Ground-state bootstrap of a tetrahedron of quartic oscillators

On the whole of ℝ⁴, with ħ = 1, H = 0.5p_x² + 0.5p_y² + p_z² + 0.5p_w² + V and
  V = (x² + y² + z² + w²) + 0.5(x⁴ + y⁴ + z⁴ + w⁴) + 0.25(x²w² + x²y² + x²z² + y²w² + y²z² + z²w²).
Bound the ground energy E₀ on both sides.

Bounds, including derived ones, are rounded outwards (lower ones down, upper ones up). Widths and growth factors come from the printed numbers, and keep two significant digits.

Expanded, V = 0.5x⁴ + 0.25x²y² + 0.25x²z² + 0.25x²w² + 0.5y⁴ + 0.25y²z² + 0.25y²w² + 0.5z⁴ + 0.25z²w² + 0.5w⁴ + x² + y² + z² + w². The ground state is invariant under w → −w, z → −z, y → −y, x → −x, (y, w) → (w, y) and (x, y) → (y, x). The partial derivatives of V are
  V_x = 2x³ + 0.5xy² + 0.5xz² + 0.5xw² + 2x
  V_y = 0.5x²y + 2y³ + 0.5yz² + 0.5yw² + 2y
  V_z = 0.5x²z + 0.5y²z + 2z³ + 0.5zw² + 2z
  V_w = 0.5x²w + 0.5y²w + 0.5z²w + 2w³ + 2w
Stationarity, ⟨[H, O]⟩ = 0, gives
  O = xp_x: ⟨p_x²⟩ = 2⟨x⁴⟩ + 0.5⟨x²y²⟩ + 0.5⟨x²z²⟩ + 0.5⟨x²w²⟩ + 2⟨x²⟩
  O = zp_z: ⟨p_z²⟩ = 0.25⟨x²z²⟩ + 0.25⟨y²z²⟩ + ⟨z⁴⟩ + 0.25⟨z²w²⟩ + ⟨z²⟩
So E₀ = ⟨ε⟩, with ε = 1.5x⁴ + 0.75x²y² + 0.75x²z² + 0.75x²w² + 1.5y⁴ + 0.75y²z² + 0.75y²w² + 1.5z⁴ + 0.75z²w² + 1.5w⁴ + 2x² + 2y² + 2z² + 2w².

Every state has ⟨O†O⟩ ≥ 0, and the ground state also has ⟨O†[H, O]⟩ ≥ 0, as O cannot lower its energy. For O = ∂_x + W, with a polynomial W, these are ⟨P⟩ ≥ 0 and ⟨N⟩ ≥ 0, where
  P = xV_x + W² − W_x, N = ½V_xx − 2WV_x + 0.5W_x² + 0.5W_y² + W_z² + 0.5W_w², and likewise in the other variables, with their own ⟨p²⟩ from above as the first term of P.

From below:
  O = ∂_x + 1.7x: P₁ = 2x⁴ + 0.5x²y² + 0.5x²z² + 0.5x²w² + 4.89x² − 1.7
  O = ∂_y + 1.7y: P₂ = 0.5x²y² + 2y⁴ + 0.5y²z² + 0.5y²w² + 4.89y² − 1.7
  O = ∂_z + 1.3z: P₃ = 0.25x²z² + 0.25y²z² + z⁴ + 0.25z²w² + 2.69z² − 1.3
  O = ∂_w + 1.7w: P₄ = 0.5x²w² + 0.5y²w² + 0.5z²w² + 2w⁴ + 4.89w² − 1.7
  ε − 0.5P₁ − 0.5P₂ − P₃ − 0.5P₄ = 0.5x⁴ + 0.25x²y² + 0.25x²z² + 0.25x²w² + 0.5y⁴ + 0.25y²z² + 0.25y²w² + 0.5z⁴ + 0.25z²w² + 0.5w⁴ − 0.445x² − 0.445y² − 0.69z² − 0.445w² + 3.85
This equals 3.52 + vᵀGv, where the positive pivots of G's Gaussian elimination show that it is a sum of squares:
  v = (w², z², y², x², 1), G = [0.5, 0.125, 0.125, 0.125, −0.2225; 0.125, 0.5, 0.125, 0.125, −0.345; 0.125, 0.125, 0.5, 0.125, −0.2225; 0.125, 0.125, 0.125, 0.5, −0.2225; −0.2225, −0.345, −0.2225, −0.2225, 0.33], pivots ≈ 0.50, 0.47, 0.45, 0.44, 0.0071
Hence E₀ ≥ 3.52.

From above:
  O = ∂_x + 2.1x: N₅ = −8.4x⁴ − 2.1x²y² − 2.1x²z² − 2.1x²w² − 5.4x² + 0.25y² + 0.25z² + 0.25w² + 3.205
  O = ∂_y + 2.1y: N₆ = −2.1x²y² − 8.4y⁴ − 2.1y²z² − 2.1y²w² + 0.25x² − 5.4y² + 0.25z² + 0.25w² + 3.205
  O = ∂_z + 1.6z: N₇ = −1.6x²z² − 1.6y²z² − 6.4z⁴ − 1.6z²w² + 0.25x² + 0.25y² − 3.4z² + 0.25w² + 3.56
  O = ∂_w + 2.1w: N₈ = −2.1x²w² − 2.1y²w² − 2.1z²w² − 8.4w⁴ + 0.25x² + 0.25y² + 0.25z² − 5.4w² + 3.205
  −ε − 0.26N₅ − 0.26N₆ − 0.35N₇ − 0.26N₈ = 0.684x⁴ + 0.342x²y² + 0.356x²z² + 0.342x²w² + 0.684y⁴ + 0.356y²z² + 0.342y²w² + 0.74z⁴ + 0.356z²w² + 0.684w⁴ − 0.8135x² − 0.8135y² − 1.005z² − 0.8135w² − 3.7459
This equals −4.38 + vᵀGv:
  v = (w², z², y², x², 1), G = [0.684, 0.178, 0.171, 0.171, −0.40675; 0.178, 0.74, 0.178, 0.178, −0.5025; 0.171, 0.178, 0.684, 0.171, −0.40675; 0.171, 0.178, 0.171, 0.684, −0.40675; −0.40675, −0.5025, −0.40675, −0.40675, 0.6341], pivots ≈ 0.68, 0.69, 0.62, 0.60, 0.020
Hence E₀ ≤ 4.38.

Give weight 1 to x, y, z and w and weight 2 to each momentum. Both conditions, for all O up to a total weight, and stationarity, for products of two such O, form a semidefinite program in the moments. Its least and greatest ⟨H⟩ bound E₀, and its duals are checked exactly. The width between the bounds is relative to the zero-point energy, E₀ − min V ≈ 3.88.

constraints | free moments | lower | upper | width | seconds
⟨V⟩ with position moments only | 6 | 0 | none | — | 0.05
weight 2, without ⟨O†[H, O]⟩ ≥ 0 | 6 | 3.54 | none | — | 0.2
weight 2 (19 operators) | 6 | 3.54 | 4.36 | 0.21 | 0.1
weight 3 (55 operators) | 15 | 3.8756 | 3.898 | 0.0058 | 0.6
weight 4 (140 operators) | 31 | 3.8768355 | 3.87698 | 3.7×10⁻⁵ | 2
weight 5 (316 operators) | 61 | 3.87683897 | 3.87683904 | 1.8×10⁻⁸ | 5

Trial states give E₀ ≤ 3.87759 (Hartree product) and E₀ ≤ 3.87683899 (15 oscillator states a variable). The bootstrap's upper bound passes the first at weight 4.

With constraints left out at weight 4, each bound's distance from the opposite end of the best interval, [3.87683897, 3.87683899], grows by the factor in brackets:

restriction | lower | upper
momenta appear in no product | 3.8717 (×1500) | 4.36 (×3400)
no O above weight 2 mixes variables | 3.865 (×3400) | 3.895 (×130)
⟨O†[H, O]⟩ ≥ 0 only to weight 3, stationarity kept | 3.8756 (×360) | 3.898 (×150)
⟨O†O⟩ only to weight 3 | 3.8757 (×330) | 3.8801 (×23)
no O of weight 4 acts on z | 3.87628 (×160) | 3.8862 (×66)

The same constraints bound other means. The further columns are uncertified.

mean of | certified at weight 4 | a loose optimum at weight 2, without ⟨O†[H, O]⟩ ≥ 0 | Hartree product state
x² | [0.25455, 0.25462] | 0.2861 | 0.25
z² | [0.34144, 0.34159] | 0.39 | 0.34
x²y² | [0.06398, 0.06406] | 0.082 | 0.065
z²w² | [0.08575, 0.08586] | 0.11 | 0.087
x⁴ | [0.18511, 0.18524] | 0.08183 | 0.18
p_x² | [0.98639, 0.98648] | 0.87 | 0.99

The loose optimum has ⟨x⁴⟩/⟨x²⟩² = 1.00, as if |x| took a single value, while the true ratio is in [2.855, 2.859]. O = x − 0.05x³ − 0.01xy² − 0.01xz² − 0.01xw² has zero mean, ⟨O[H, O]⟩ ≤ 0.4559 and ⟨O²⟩ ≥ 0.2324, so E₁ − E₀ ≤ 1.962 (diagonalization gives 1.960). The variance of z is at least 0.341, so the dipole sum rule makes its polarizability at least 2 × 0.341² ≥ 0.232.